Classical Heisenberg spins on the simple cubic lattice, with J₁ and J₃

The infinite simple cubic lattice consists of the integer points (x, y, z), with metric R² = x² + y² + z². Each site has a classical unit vector S in three dimensions, and H = Σ J Sᵢ·Sⱼ, counting each pair once, with couplings labelled by symmetry class.

class | R² | example | pairs per site
1 | 1 | (0,0,0) to (1,0,0) | 3
3 | 3 | (0,0,0) to (1,1,1) | 4

Bound the ground-state energy per site, E₀, for (J₁, J₃) = (−4, 1), (6, −1), (−3, 1) and (3, −1).

The Luttinger–Tisza method relaxes |S| = 1 on every site to ⟨|S|²⟩ = 1 on average. The energy is then a quadratic form in Fourier modes, so E₀ ≥ min λ(k), where λ is Λ = ½ Σ J e^(ik·r), summed over the separations r. Here k·r = ux + vy + wz.
Λ = J₁(cos u + cos v + cos w) + 4J₃ cos u cos v cos w

Symmetric points of the zone give:
k₁ = (0°, 0°, 0°): 3J₁ + 4J₃
k₂ = (180°, 0°, 0°): J₁ − 4J₃
k₃ = (180°, 180°, 0°): 4J₃ − J₁
k₄ = (180°, 180°, 180°): −3J₁ − 4J₃

For (−4, 1), in terms of each class's mean C = ⟨Sᵢ·Sⱼ⟩, the energy per site is E = −12C₁ + 4C₃ ≥ −16. A squared sum of the spins a, b, c, … of a cluster is never negative, and averaging it over the cluster's symmetry images constrains these means. Brackets give the classes of its pairs.
On the 5-site cluster a (0,0,0), b (1,0,0), c (0,1,0), d (0,0,1), e (1,1,1) [ab, ac, ad in class 1; bc, bd, be, cd, ce, de in a further class 2, with R² = 2; ae in 3], ⟨|2a − b − c − d + e|²⟩ = 8 − 12C₁ + 4C₃, so L₁ = 2 − 3C₁ + C₃ ≥ 0. So E + 8 = 4L₁ ≥ 0.
In floating point, λ = −8, −8, 8, 8 at the symmetric points. The least found is −8, at k₁ and k₂.
Collinear spins at azimuth k·r on the site at r, with k = (180°, 0°, 0°), all at polar angle 90° (as whenever none is given), have C = (1/3, −1) and E = −8. So E₀ = −8. Relative to the size of the upper bound, the gaps were 100% (bonds) and 0 (squares).

For (6, −1), E = 18C₁ − 4C₃ ≥ −22.
On the tetrahedron a (0,0,0), b (1,0,0), c (0,1,0), d (1,1,1) [ab, ac in 1; bc, bd, cd in 2; ad in 3], ⟨|3a + 2b + 2c − d|²⟩ = 18 + 24C₁ − 6C₃, so L₂ = 3 + 4C₁ − C₃ ≥ 0. So E + 14 = 4L₂ + 2(1 + C₁) ≥ 0.
Here λ = 14, 10, −10, −14 at the symmetric points. The least found is −14, at k₄.
Collinear spins with k = (180°, 180°, 180°) have C = (−1, −1) and E = −14. So E₀ = −14. The gaps were 57% (bonds) and 0 (squares). The lower bound used only ⟨|S|²⟩ = 1, so it holds for every mode. The uniform mode has eigenvalue 14, so at magnetization M, E ≥ −14 + 28M², and a field h ≥ 56, which adds −hM, saturates the spins.

For (−3, 1), E = −9C₁ + 4C₃ ≥ −13. Better, E + 7 = 3L₁ + (1 + C₃) ≥ 0.
Here λ = −5, −7, 7, 5 at the symmetric points. The least found is −7, at k₂.
Collinear spins with k = (180°, 0°, 0°) have C = (1/3, −1) and E = −7. So E₀ = −7. The gaps were 86% (bonds) and 0 (squares).

For (3, −1), E = 9C₁ − 4C₃ ≥ −13.
On the sites of L₁, ⟨|2a + b + c + d − e|²⟩ = 8 + 12C₁ − 4C₃, so L₃ = 2 + 3C₁ − C₃ ≥ 0. So E + 7 = 3L₃ + (1 − C₃) ≥ 0.
Here λ = 5, 7, −7, −5 at the symmetric points. The least found is −7, at k₃.
Collinear spins with k = (180°, 180°, 0°) have C = (−1/3, 1) and E = −7. So E₀ = −7. The gaps were 86% (bonds) and 0 (squares).